Is there a gap in a weighted Fredkin chain?

Each site of an infinite chain has the states |u⟩, |d⟩, and H = Σhᵢ, where hᵢ acts on 3 consecutive sites as P₁ + P₂ + P₃, with orthogonal projectors on
P₁: |udu⟩ − |uud⟩
P₂: |dud⟩ − 4|udd⟩
P₃: |uuu⟩
Bound Δ, the infimum of the positive spectrum over all finite defects and domain walls between zero-energy states.

All bounds are rounded outwards (lower ones down, upper ones up). The percentage width comes from the printed bounds, as does the percentage after “at least”, which is rounded down.

The moves conserve the count N(d). Up to period 3, the repeating pattern on which no term acts is d.

Upper bounds. H maps a finite defect in such patterns only to other shapes and positions of it, and any positive level among these is at least Δ (z is the Bloch phase per step, tried at ±1). A search of hundreds of defects for low levels gave this example:
- …ddd u ddd… only hops, in steps of 1. On it 17H = 17 − 4z − 4z⁻¹. At z = 1 this is 9/17.

On 4 sites, h₁+h₂ splits the strings on which it acts into connected classes:
uuuu: 2
uuud uudu uduu: [[3,−1,0], [−1,2,−1], [0,−1,1]]/2, characteristic polynomial (x − 1)(4x² − 8x + 1), eigenvalues (2 − √3)/2, 1, (2 + √3)/2
uudd udud: [[49,−25], [−25,19]]/34, characteristic polynomial 34x² − 68x + 9, eigenvalues (34 − 5√34)/34, (34 + 5√34)/34
uddu duud dudu: [[32,0,−8], [0,17,−17], [−8,−17,19]]/34, characteristic polynomial x(34x² − 68x + 33), eigenvalues 0, (34 − √34)/34, (34 + √34)/34
uddd dudd ddud: [[16,−4,0], [−4,17,−4], [0,−4,1]]/17, eigenvalues 0, 13/17, 21/17
duuu: 1

On 5 sites, h₁+h₂+h₃ has these lowest classes:
uuuud uuudu uuduu uduuu: [[5,−1,0,0], [−1,4,−1,0], [0,−1,2,−1], [0,0,−1,3]]/2, characteristic polynomial (x − 2)(2x³ − 10x² + 14x − 5), eigenvalues 0.548, 1.60, 2, 2.85
uuudd uudud uuddu uduud ududu: [[83,−25,0,0,0], [−25,36,0,−17,0], [0,0,49,0,−25], [0,−17,0,34,−17], [0,0,−25,−17,36]]/34, characteristic polynomial 4624x⁵ − 32368x⁴ + 79900x³ − 82620x² + 32501x − 3127, eigenvalues 0.139, 0.610, 1.35, 2.11, …
uuddd ududd uddud duudd dudud: [[49,−25,0,0,0], [−25,51,−8,0,0], [0,−8,34,0,−8], [0,0,0,49,−25], [0,0,−8,−25,21]]/34, eigenvalues 0.135, 0.666, 1.08, 1.89, …
udduu duuud duudu duduu: [[32,0,0,−8], [0,51,−17,0], [0,−17,34,−17], [−8,0,−17,19]]/34, characteristic polynomial 68x⁴ − 272x³ + 355x² − 166x + 16, eigenvalues 0.128, 0.861, 1.14, 1.87
udddd duddd ddudd dddud: [[16,−4,0,0], [−4,17,−4,0], [0,−4,17,−4], [0,0,−4,1]]/17, characteristic polynomial x(x − 1)(289x² − 578x + 257), eigenvalues 0, (17 − 4√2)/17, 1, (17 + 4√2)/17

A short certificate, checked exactly, is M = 0.43{h₁,h₂} + 0.29{h₂,h₃} + 0.28{h₃,h₄} + 0.6{h₁,h₃} + 0.4{h₂,h₄} + {h₁,h₄} + ΣᵢΣ_P aᵢ(P) Pᵢ ≥ 0, where h = ΣP:
projector | a₁, a₂, a₃, a₄ | 1 − Σa
P₁ | 0, 0.3, 0.34, 0.14 | 0.22
P₂ | 0.08, 0.33, 0.18, 0.19 | 0.22
P₃ | 0.02, 0.2, 0.55, 0.01 | 0.22
The anticommutators have total weight 1 at each distance up to 3, as in H², and farther terms commute and have products ≥ 0. So the translates of M add up to at most H² − 0.22H, and Δ ≥ 0.22.

Lower bounds. Let εₘ be the least nonzero level of m consecutive terms with open ends. Terms more than 2 apart commute, so their products are ≥ 0, and ‖h‖ ≤ 1. Squaring the block and adding its translates, as Knabe did, then gives Δ ≥ (mεₘ − 2²)/(m − 2), which no length below makes positive. More flexibly, a semidefinite program makes Σᵢⱼhᵢhⱼ/(m − |i − j|) − γΣhᵢ/m + Y⊗1 − 1⊗Y ≥ 0 on the block, where Y acts on the excited states of m − 1 terms, within each class of strings that they connect. Over all translates Y cancels and only distant products are missing, so H² ≥ γH and Δ ≥ γ.
m | largest matrix | εₘ ≥ | in the class of | unknowns in Y | γ | seconds
3 | 5 | 0.1281 | udduu | 17 | fails (≈ −0.032) | 0.04
4 | 9 | 0.1277 | uddduu | 65 | 0.358 | 0.1
5 | 14 | 0.1276 | udddduu | 219 | 0.512 | 0.2
6 | 28 | 0.1276 | uddddduu | 749 | 0.529411 | 0.4
7 | 48 | 0.1276 | udddddduu | – | not run | 0.06
8 | 90 | 0.1276 | uddddddduu | – | not run | 0.1
9 | 165 | 0.1276 | udddddddduu | – | not run | 0.2

What mattered at m = 6. Each version of that inequality is limited by a worst block state (uncertified), whose products at distance 0, 1, … add up to about the best γ, in units of its energy. With Y = 0 it has ≈0, ≈0, <1, 1, 50, 49% of its energy on successive terms, whereas Y forces equal shares.
version | % of its energy in the leading parts of h | products by distance | γ
Y = 0 | P₁: 67, P₃: 32, P₂: 1 | 1.000, −1.047, ≈0, ≈0, ≈0, ≈0 | none
no products beyond distance 2 | P₁: 51, P₂: 48, P₃: 1 | 1.000, −0.868, 0.082 | 0.214
full | P₂: 100 | 1.000, −0.471, ≈0, ≈0, ≈0, ≈0 | 0.529411

So 0.529411 ≤ Δ ≤ 9/17, a width of under 0.001% of the upper bound. The level ε₉ ≤ 0.1277, with ≈0, ≈0, ≈0, ≈0, ≈0, <1, 1, 50, 49% of its energy on successive terms, lies at least 75% below Δ: the ends put it inside the bulk gap.